Dicke model of 2 + 4 + 5 qubits with a diamagnetic term

Qubits with Pauli matrices X, Y, Z form groups of N = 2, 4 and 5, and Σₛ sums over group s. They couple to an untruncated mode through q = a + a† and yₛ = ΣₛXᵢ/√Nₛ. In units of a's quantum,
H = a†a + 0.25Σ₁Zᵢ + 0.75Σ₂Zᵢ + Σ₃Zᵢ + 0.25q² + 0.2qy₁ + 0.3qy₂ + 0.2qy₃.
Enclose the ground energy E over all spin sectors, and ⟨q²⟩.

Bounds and percentage ranges are rounded outwards (lower ends down, upper ends up), and product states' energies are rounded up. Gaps and percentage errors come from the printed numbers.

With |A|² = A†A, a†a = |a − a†|²/4 + q²/4 − 1/2, so the commuting coordinates x = (q, y₁, y₂, y₃) have the potential xᵀKx/4, with K = [2, 0.4, 0.6, 0.4; 0.4, 0, 0, 0; 0.6, 0, 0, 0; 0.4, 0, 0, 0]. The qubits' splittings are Δ = 0.5, 1.5, 2. If each group were an oscillator (Holstein–Primakoff), the squared frequencies would be the eigenvalues of diag(1, 0.5, 1.5, 2)(K + diag(0, 0.5, 1.5, 2)), so z⁴ − 8.5z³ + 22.6225z² − 19.78z + 3.06 = 0 and z ≈ 0.195, 1.35, 2.78, 4.17. The unrounded roots estimate E as (Σ√z − 5)/2 − 8.5 ≈ −8.34272. A product state with ⟨X⟩ = 0, 0, 0, and each mode in its best Gaussian state, gives E ≤ −8.29289. Ritz's method on 1170 permutation-symmetric states about it gives E ≤ −8.34190, a gain of C ≈ 0.0490.

From below, subtract |A|²/4 for one operator A on each mode and each qubit, as if the ground state were a Gaussian in x.
For a: A = (a − a†) + 1.371q + 0.221y₁ + 0.212y₂ + 0.12y₃. Its commutator leaves (1.371 − 1)/2 = 0.1855.
For a qubit of group 1: A = −icY + 0.729(X − y₁/√2) + (0.154q + 0.693y₁ − 0.017y₂ − 0.008y₃)/√2. Its own X has the weight 0.729 + (0.693 − 0.729)/2 = 0.711, so c = 0.5/0.711 ≈ 0.703235 makes the commutator supply 0.25Z. In the sum over the group, Σ(X − y/√N)² = N − y² and its cross terms cancel, so the group costs 2(c² + 0.729²)/4 ≤ 0.513.
For a qubit of group 2: A = −icY + 1.233(X − y₂/√4) + (0.258q − 0.029y₁ + 1.214y₂ − 0.009y₃)/√4. Its own X has the weight 1.233 + (1.214 − 1.233)/4 = 1.22825, so c = 1.5/1.22825 ≈ 1.2212497, and the cost is 4(c² + 1.233²)/4 ≤ 3.01174.
For a qubit of group 3: A = −icY + 1.417(X − y₃/√5) + (0.169q − 0.015y₁ − 0.01y₂ + 1.411y₃)/√5. Its own X has the weight 1.417 + (1.411 − 1.417)/5 = 1.4158, so c = 2/1.4158 ≈ 1.41263, and the cost is 5(c² + 1.417²)/4 ≤ 5.00427.
Let W's rows be the linear forms in x that end each A. What is left of K is
K + diag(0, 0.729², 1.233², 1.417²) − WᵀW = [0.001518, 0.000304, 0.000444, 0.000575; 0.000304, 0.001285, −0.000015, −0.000072; 0.000444, −0.000015, 0.00116, −0.00054; 0.000575, −0.000072, −0.00054, 0.002423].
That is positive semidefinite, with the nonzero pivots 0.0015, 0.0012, 0.0010, 0.0017, so E ≥ 0.1855 − 0.513 − 3.01174 − 5.00427 = −8.34351.

With more digits, and with parts of W left out:
restriction | lower bound | gap/C | time
no x in the mode's A (adiabatic) | −9.001 | 13 | 20 ms
W diagonal | −8.989 | 13 | 10 ms
no q in the qubits' A | −8.384 | 0.86 | 20 ms
no y in the mode's A | −8.413 | 1.5 | 20 ms
no restriction | −8.34205 | 0.0031 | 20 ms
The oscillator estimate is too low by 1.3% to 1.7% of C.

Re-optimized squares give H + 0.01q² ≥ −8.33416 and H − 0.01q² ≥ −8.35004. Subtracting E ≤ −8.3419 and dividing shows 0.774 ≤ ⟨q²⟩ ≤ 0.814 in the ground state, where a's vacuum has 1.

With one thing changed, and C taken afresh in each row:
change | product state's ⟨X⟩ | its energy | oscillator estimate | E | gap/C
mode–qubit couplings × 0.25 | 0, 0, 0 | −8.2928932 | −8.2957155 | [−8.2957142, −8.2957134] | 2.8e-4
× 0.5 | 0, 0, 0 | −8.2928932 | −8.3043848 | [−8.3043554, −8.3043494] | 5.2e-4
× 0.75 | 0, 0, 0 | −8.292893 | −8.319578 | [−8.319405, −8.319371] | 0.0013
× 1.5 | 0, 0, 0 | −8.2928 | −8.4294 | [−8.4212, −8.4195] | 0.013
× 2 | 0.777, 0.4, 0.191 | −8.359 | unstable | [−8.618, −8.594] | 0.10
each N × 4 | 0, 0, 0 | −33.792893 | −33.842719 | [−33.842542, −33.842502] | 8.1e-4
each N × 20 | 0, 0, 0 | −169.792893 | −169.842719 | [−169.842686, −169.842674] | 2.4e-4